Lowest energy at 4 flux quanta per cell in a square lattice with plane group p4gm

A spinless charge in the infinite plane has H = (−i∇ − A)² + V, with

V = 0.6 C₁ + 0.3 C₂
C₁ = cos x cos y
C₂ = sin 3x sin 2y − sin 2x sin 3y

Lengths are in units of a/2π and energies of (2πħ/a)²/2m, for a square of side a. Reciprocal vectors G = (h, j) have integer entries, and |G|² = h² + j². The field B = curl A is uniform, and B times the cell's area is 2π × 4. Bound the bottom E₀ of the spectrum.

Bounds are rounded outwards (lower ones down, upper ones up) unless marked ≈, and the factors exp(−X/2) and √(1 − exp(−X)) below are rounded up. Percentages come from the printed numbers.

The cell's area is 4π², so B ≈ 0.6366198, and without V the Landau levels are (2n + 1)B. Term by term V ≥ −(0.6×1 + 0.3×2) = −1.2, and subdividing the cell proves V ≥ v = −0.971. Hence E₀ ≥ B + v ≥ −0.335. By the diamagnetic inequality, E₀ is also at least its value with no field, which plane waves put above −0.049. To mix the two, let K = (−i∇ − A)² ≥ B and write H = 0.8K + (0.2K + V). The bracket is at least the bottom of −0.2∇² + V, which plane waves put above −0.218. So E₀ ≥ 0.8B − 0.218 ≥ 0.291, better than either.

Let P project on the lowest Landau level. It turns a wave exp(iG·r) into exp(−X/2) times a unitary, with X = |G|²/2B. These are the waves of V and V²:

wave | G² | sum of coefficients' sizes ≤ | X | exp(−X/2) ≤
C₁ | 2 | 1 | 1.571 | 0.456
C₂ | 13 | 2 | 10.2 | 0.007
C₃ = cos 2x + cos 2y | 4 | 2 | 3.142 | 0.208
C₄ = sin 2x sin y − sin x sin 2y | 5 | 2 | 3.93 | 0.141
C₅ = cos 2x cos 2y | 8 | 1 | 6.28 | 0.044
C₆ = cos 4x + cos 4y | 16 | 2 | 12.6 | 0.002
C₇ = sin 4x sin y − sin x sin 4y | 17 | 2 | 13.4 | 0.002
C₈ = sin 4x sin 3y − sin 3x sin 4y | 25 | 2 | 19.6 | 0.001
C₉ = cos 5x cos y + cos x cos 5y | 26 | 2 | 20.4 | 0.001
C₁₀ = cos 6x + cos 6y | 36 | 2 | 28.3 | 0.001
C₁₁ = cos 5x cos 5y | 50 | 1 | 39.3 | 0.001
C₁₂ = cos 6x cos 4y + cos 4x cos 6y | 52 | 2 | 40.8 | 0.001

So ‖PVP‖ ≤ 0.6×0.456 + 0.6×0.007 = 0.2778. Each wave leaks out of the level with amplitude √(1 − exp(−X)), so the squared coupling to higher levels is at most (0.6×0.891 + 0.6×1)² ≤ 1.288. It's also at most ‖PV²P‖, and
V² = 0.135 − 0.045 C₁ − 0.09 C₂ + 0.09 C₃ + 0.09 C₄ + 0.09 C₅ − 0.0225 C₆ + 0.09 C₇ + 0.09 C₈ + 0.045 C₉ − 0.0225 C₁₀ − 0.045 C₁₁ + 0.0225 C₁₂
makes that at most 0.135 + 0.045×0.456 + 0.18×0.007 + 0.18×0.208 + 0.18×0.141 + 0.09×0.044 + 0.045×0.002 + 0.18×0.002 + 0.18×0.001 + 0.09×0.001 + 0.045×0.001 + 0.045×0.001 + 0.045×0.001 ≤ 0.225. The two blocks of H are at least B − 0.2778 ≥ 0.3588 and 3B + v ≥ 0.9388. The 2×2 matrix with that diagonal and squared coupling 0.225 gives E₀ ≥ 0.092, which is no improvement. From above, the level's Gaussian state damps each wave by exp(−X). Centred at (0, 1)π, where C₁ ≈ −1.00 and C₂ ≈ 0, it gives E₀ ≤ 0.512.

The unitaries for (1, 0) and (0, 1) commute up to exp(±2πi × 1/4), so they reduce to 4×4 clock and shift matrices, times phases exp(iθ₁) and exp(iθ₂). Now let P keep N levels. At each θ, Ritz's method gives an upper bound. Any E < (2N + 1)B + v is a lower one if no eigenvalue falls below it on subtracting [PV²P − (PVP)²]/[(2N + 1)B + v − E] (Schur). The best state's energy is stationary in θ, so a grid of half-spacing δ misses it by at most ½Σ|V(G)|(|h| + |j|)²δ² ≈ 8.70δ², an allowance that the lower bounds include.

N | (2N + 1)B + v | E₀ ≥ | E₀ ≤ | width/(B − E₀) | allowance for θ | time
1 | 0.94 | 0.268 | 0.444 | 80% | 0.0018 | 0.6 s
2 | 2.21 | 0.378 | 0.444 | 30% | 0.0018 | 0.5 s
4 | 4.76 | 0.408 | 0.426 | 8.2% | 0.00020 | 1.2 s
8 | 9.85 | 0.4161 | 0.4214 | 2.4% | 2.3×10⁻⁵ | 2.2 s
20 | 25.13 | 0.417843 | 0.417878 | 0.016% | 2.3×10⁻⁵ | 9.8 s

So 0.417843 ≤ E₀ ≤ 0.417878, and the lattice lowers the energy by between 0.218741 and 0.218777. The lowest level's upper bound alone finds 88% of the proved 0.218741. At other fields:

flux quanta | B | E₀ | B − E₀
0 | 0 | [−0.049, −0.048] | [0.048, 0.049]
2 | 0.3183 | [0.162, 0.165] | [0.153, 0.157]
4 | 0.6366198 | [0.417843, 0.417878] | [0.218741, 0.218777]
8 | 1.2732 | [0.964, 0.966] | [0.307, 0.310]